Bounds on the pair-binding energy of a 12-site piece of the triangular lattice in the attractive Hubbard model

The sites, with one orbital each, lie on a triangular grid:

     1
   2   3
 4       5   6   7
   8   9      10  11
    12

The 16 nearest-neighbour bonds are 1–2–3, 5–6–7, 8–9, 10–11, 1–3, 2–4, 3–5, 4–8, 5–9, 6–10, 7–10, 7–11, 8–12 and 9–12. The Hamiltonian is H = −t Σ hᵢⱼ + Σ εᵢnᵢ + U Σ nᵢ↑nᵢ↓, where hᵢⱼ = Σσ (c†ᵢσ cⱼσ + h.c.) hops along a bond. Here t = 1 and U = −2, so energies are in units of t. The site energy εᵢ is 3 on site 5, and 0 elsewhere.

E(N) is the lowest energy of this finite lattice model with N electrons and any spin. We bound Δ = E(12) + E(10) − 2E(11).

Bounds are rounded outwards (lower ones down, upper ones up). Differences and percentages come from the printed numbers.

The one-electron levels are −2.620, −2.419, −2, −0.642, −0.141, 0.682, 1 (three times), 1.482, 1.783 and 3.874, so 11 free electrons leave an open shell, with one in the orbital at 0.682. Site by site, the frontier orbital is (0.49, 0.05, −0.38, −0.14, −0.28, 0.12, 0.10, 0.05, −0.38, 0.10, −0.29, 0.49) at 0.682.

energy | N = 10 | N = 11 | N = 12 | second difference
free electrons | −15.644 | −14.962 | −14.280 | 0.000
least interaction energy | −10 | −10 | −12 | −2
best determinant found (upper bounds) | −20.591 | −20.658 | −21.428 | −0.703
Lanczos vector (upper bounds) | −21.100 | −21.144 | −21.914 | −0.726

The Lanczos vectors have spins 0, 1/2 and 0. To prove Δ < 0, a lower bound on E(11) must exceed the mean of its neighbours' upper bounds, −21.507. For each N we minimize ⟨H⟩ over moments for which ⟨A†B⟩ is a positive semidefinite matrix and ⟨A†(Σnᵢ − N)⟩ = 0, averaging over the four permutations of the sites that preserve H, and verify the dual solution in interval arithmetic. For N = 11 every multiplet has a member with total Sᶻ = ½, so that is fixed too. Rung 0 draws A and B from 1, cᵢσ, nᵢ, nᵢ↑nᵢ↓, cᵢ↑cᵢ↓ and the spins Sᵢ, and each later rung adds a family, all together with adjoints, spin-rotated images and i ↔ j.

rung | added | most moments | seconds | E(10) ≥ | E(11) ≥ | E(12) ≥ | Δ ≥ | Δ ≤
0 | – | 467 | 0.4 | −25.644 | −24.962 | −26.280 | −9.636 | 6.910
1 | nᵢ↓cᵢ↑ on the 12 sites | 669 | 0.5 | −21.460 | −21.758 | −22.623 | −1.795 | 0.502
2 | c†ⱼ↓cᵢ↑cᵢ↓ on the 16 bonds | 1559 | 3.1 | −21.358 | −21.596 | −22.446 | −1.516 | 0.178
3 | nᵢcⱼ↑ on the 16 bonds | 2965 | 13 | −21.169 | −21.293 | −22.053 | −0.934 | −0.428
4 | c†ᵢσ cⱼσ′ and cᵢσ cⱼσ′ on the 16 bonds | 4203 | 35 | −21.167 | −21.286 | −22.052 | −0.931 | −0.442

Rung 3 is the first to prove Δ < 0, so no chemical potential makes N = 11 the ground state. Moving one electron between two separate copies that hold 11 each lowers their total energy by 0.442 to 0.931. The last brackets on the three energies are 0.067, 0.142 and 0.138 wide, which makes that on Δ 0.489 wide, or 67% of the trial states' |Δ|.

Rung 3 gives these bounds when it is told less about the sector. With only the mean number fixed, it admits an equal mixture of 10 and 12 electrons, so no list of operators could prove Δ < 0.

rung 3 with | E(10) ≥ | E(11) ≥ | E(12) ≥ | Δ ≥ | Δ ≤
no condition on Sᶻ | −21.169 | −21.651 | −22.053 | −0.934 | 0.288
only ⟨Σnᵢ⟩ = N | −21.169 | −21.651 | −22.054 | −0.935 | 0.288

These are some of the last rung's uncertified moments, with the symmetry-averaged trial states' in brackets.

moment | N = 10 | N = 11 | N = 12
⟨n₁⟩ | 0.664 (0.652) | 0.918 (0.935) | 1.163 (1.204)
⟨n₂⟩ | 0.742 (0.723) | 0.782 (0.718) | 0.813 (0.745)
⟨n₃⟩ | 0.875 (0.867) | 1.030 (1.016) | 1.228 (1.250)
⟨n₄⟩ | 1.421 (1.462) | 1.413 (1.481) | 1.417 (1.449)
⟨n₅⟩ | 0.154 (0.138) | 0.226 (0.217) | 0.221 (0.200)
⟨n₆⟩ | 1.460 (1.493) | 1.423 (1.466) | 1.467 (1.488)
⟨n₇⟩ | 0.552 (0.546) | 0.575 (0.560) | 0.564 (0.549)
Σ⟨nᵢ↑nᵢ↓⟩ | 3.131 (3.090) | 3.546 (3.426) | 4.325 (4.279)

Around other electron numbers, rung 2 gives:

N | E(N) ≥ | E(N) ≤ | Δ ≥ | trial Δ | Δ ≤
7 | −17.450 | −17.286 | – | – | –
8 | −19.230 | −19.001 | 0.580 | 1.078 | 1.536
9 | −19.972 | −19.638 | −1.312 | −0.825 | −0.157
10 | −21.358 | −21.100 | 0.632 | 1.418 | 1.934
11 | −21.596 | −21.144 | −1.516 | −0.726 | 0.178
12 | −22.446 | −21.914 | −0.274 | 0.844 | 1.908
13 | −22.506 | −21.840 | −1.842 | −0.839 | 0.493
14 | −23.076 | −22.605 | −0.337 | 0.913 | 1.855
15 | −23.041 | −22.457 | – | – | –